Temple and Schur bounds for Mn₅ as a 5-site fragment of the honeycomb lattice

All 5 sites are Mn²⁺ (s = 5/2). H = Σ J Sᵢ·Sⱼ over 4 bonds (model values, cm⁻¹):
J = 4 on 1–3, 3–4, 3–5
J = 3 on 2–4
Bound E(S), the lowest energy of total spin S, and find the ground state's spin.

Bounds are rounded outwards (lower ones down, upper ones up), and the squared elements w and the terms of Schur's sum are rounded up. Errors and differences come from the printed numbers.

With S(…) summing spins, H is H₀ = 4 S(1,4,5)·S₃ plus V = 3 S₂·S₄. If S(1,5), S(1,4,5) and S(1,3,4,5) have spins a, b and c, H₀ has Kambe's levels ε = −2 b(b+1) + 2 c(c+1) − 17.5. Also 3 S₂·S₄ ≥ −3×(5/2)×(5/2 + 1) = −26.25.

By Weyl, a sector's nth level is at least its nth ε − 26.25; ρ is this bound for n = 2. Its first Kambe state has ⟨H⟩ = η ≥ E, where each bond of V adds J × projection factors × the dot product of the groups it joins. V's squared elements w to other states follow from 6j symbols, and only nonzero ones are listed. Temple gives E ≥ η − Σw/(ρ − η) if η < ρ. The Schur complement gives E ≥ L if L < ρ and Σ w/(ε − 26.25 − L) ≤ η − L.

S = 5/2, 111 multiplets: (a, b, c) = (5, 15/2, 5) at ε = −85, (4, 13/2, 4) at −75, (5, 13/2, 4) at −75, (3, 11/2, 3) at −65, …
  η = −85 + 3×(17/36)×(−15) = −106.25, and ρ = −101.25.
  To (5, 13/2, 4) at −75: w = 3²×50/21 < 21.43
  To (5, 13/2, 5) at −55: w = 3²×50/63 < 7.143
  Temple: E ≥ −106.25 − 28.573/5 ≥ −111.97, worse than Weyl's −111.25.
  Schur: L = −109.21 works, as 21.43/7.96 + 7.143/27.96 ≤ 2.693 + 0.256 = 2.949 ≤ 2.96.

S = 7/2, 120 multiplets: (a, b, c) = (5, 15/2, 5) at ε = −85, (4, 13/2, 4) at −75, (5, 13/2, 4) at −75, (3, 11/2, 3) at −65, …
  η = −85 + 3×(17/36)×(−23/2) = −2431/24, between −101.2917 and −101.2916, and ρ = −101.25.
  To (5, 13/2, 4) at −75: w = 3²×384/77 < 44.89
  To (5, 15/2, 6) at −61: w = 3²×2975/5184 < 5.165
  To (5, 13/2, 5) at −55: w = 3²×529/1134 < 4.199
  To (5, 13/2, 6) at −31: w = 3²×25/7128 < 0.03157
  Temple: E ≥ −101.2917 − 54.28557/0.0416 ≥ −1406.24, worse than Weyl's −111.25.
  Schur: L = −108.18 works, as 44.89/6.93 + 5.165/20.93 + 4.199/26.93 + 0.03157/50.93 ≤ 6.478 + 0.247 + 0.156 + 0.001 = 6.882 ≤ 6.8883.

S = 9/2, 115 multiplets: (a, b, c) = (5, 15/2, 5) at ε = −85, (4, 13/2, 4) at −75, (5, 13/2, 4) at −75, (3, 11/2, 3) at −65, …
  η = −85 + 3×(17/36)×(−7) = −1139/12, between −94.917 and −94.916, and ρ = −101.25.
  To (5, 13/2, 4) at −75: w = 3²×78/11 < 63.82
  To (5, 15/2, 6) at −61: w = 3²×1190/1053 < 10.18
  To (5, 13/2, 5) at −55: w = 3²×14/81 < 1.556
  To (5, 13/2, 6) at −31: w = 3²×80/11583 < 0.06217
  Temple fails, as η ≥ ρ.
  Schur: L = −106.87 works, as 63.82/5.62 + 10.18/19.62 + 1.556/25.62 + 0.06217/49.62 ≤ 11.356 + 0.519 + 0.061 + 0.002 = 11.938 ≤ 11.953.

S = 11/2, 100 multiplets: (a, b, c) = (5, 15/2, 5) at ε = −85, (4, 13/2, 4) at −75, (5, 13/2, 4) at −75, (3, 11/2, 3) at −65, …
  η = −85 + 3×(17/36)×(−3/2) = −87.125, and ρ = −101.25.
  To (5, 13/2, 4) at −75: w = 3²×256/33 < 69.82
  To (5, 15/2, 6) at −61: w = 3²×1275/832 < 13.8
  To (5, 13/2, 5) at −55: w = 3²×1/126 < 0.07143
  To (5, 13/2, 6) at −31: w = 3²×75/8008 < 0.0843
  Temple fails, as η ≥ ρ.
  Schur: L = −105.27 works, as 69.82/4.02 + 13.8/18.02 + 0.07143/24.02 + 0.0843/48.02 ≤ 17.369 + 0.766 + 0.003 + 0.002 = 18.14 ≤ 18.145.

Diagonalization certifies −107.6048 ≤ E(5/2) ≤ −107.6047. Errors from that upper end, relative to η − E ≈ −106.25 + 107.6047 = 1.3547, with Schur and Ritz keeping the lowest Kambe states exactly:
  Weyl: ≥ −111.25 (269%)
  Temple: ≥ −111.97 (322%)
  1 state: ≥ −109.21 (118%), ≤ −106.25 (100%)
  3 states: ≥ −107.80 (14%), ≤ −107.34 (20%)
  6 states: ≥ −107.657 (3.9%), ≤ −107.44 (12%)
  12 states: ≥ −107.619 (1.1%), ≤ −107.577 (2.0%)
  20 states: ≥ −107.6067 (0.15%), ≤ −107.6013 (0.25%)
Second-order perturbation theory, −106.25 − 21.43/10 − 7.143/30 ≈ −108.63, is too low by 76% of η − E.

For other spins Weyl gives E(13/2) ≥ −111.25 from (5, 15/2, 5), E(15/2) ≥ −111.25 from (5, 15/2, 5), E(3/2) ≥ −101.25 from (4, 13/2, 4), and no less for the rest. Schur improves that to E(13/2) ≥ −103.4 and E(15/2) ≥ −87.79. That leaves S = 5/2 and 7/2 open. With every sector diagonalized, E(5/2) ≤ −107.6047 and any other spin has E ≥ −104.091, so 5/2 is lowest, by at least 3.5137 cm⁻¹.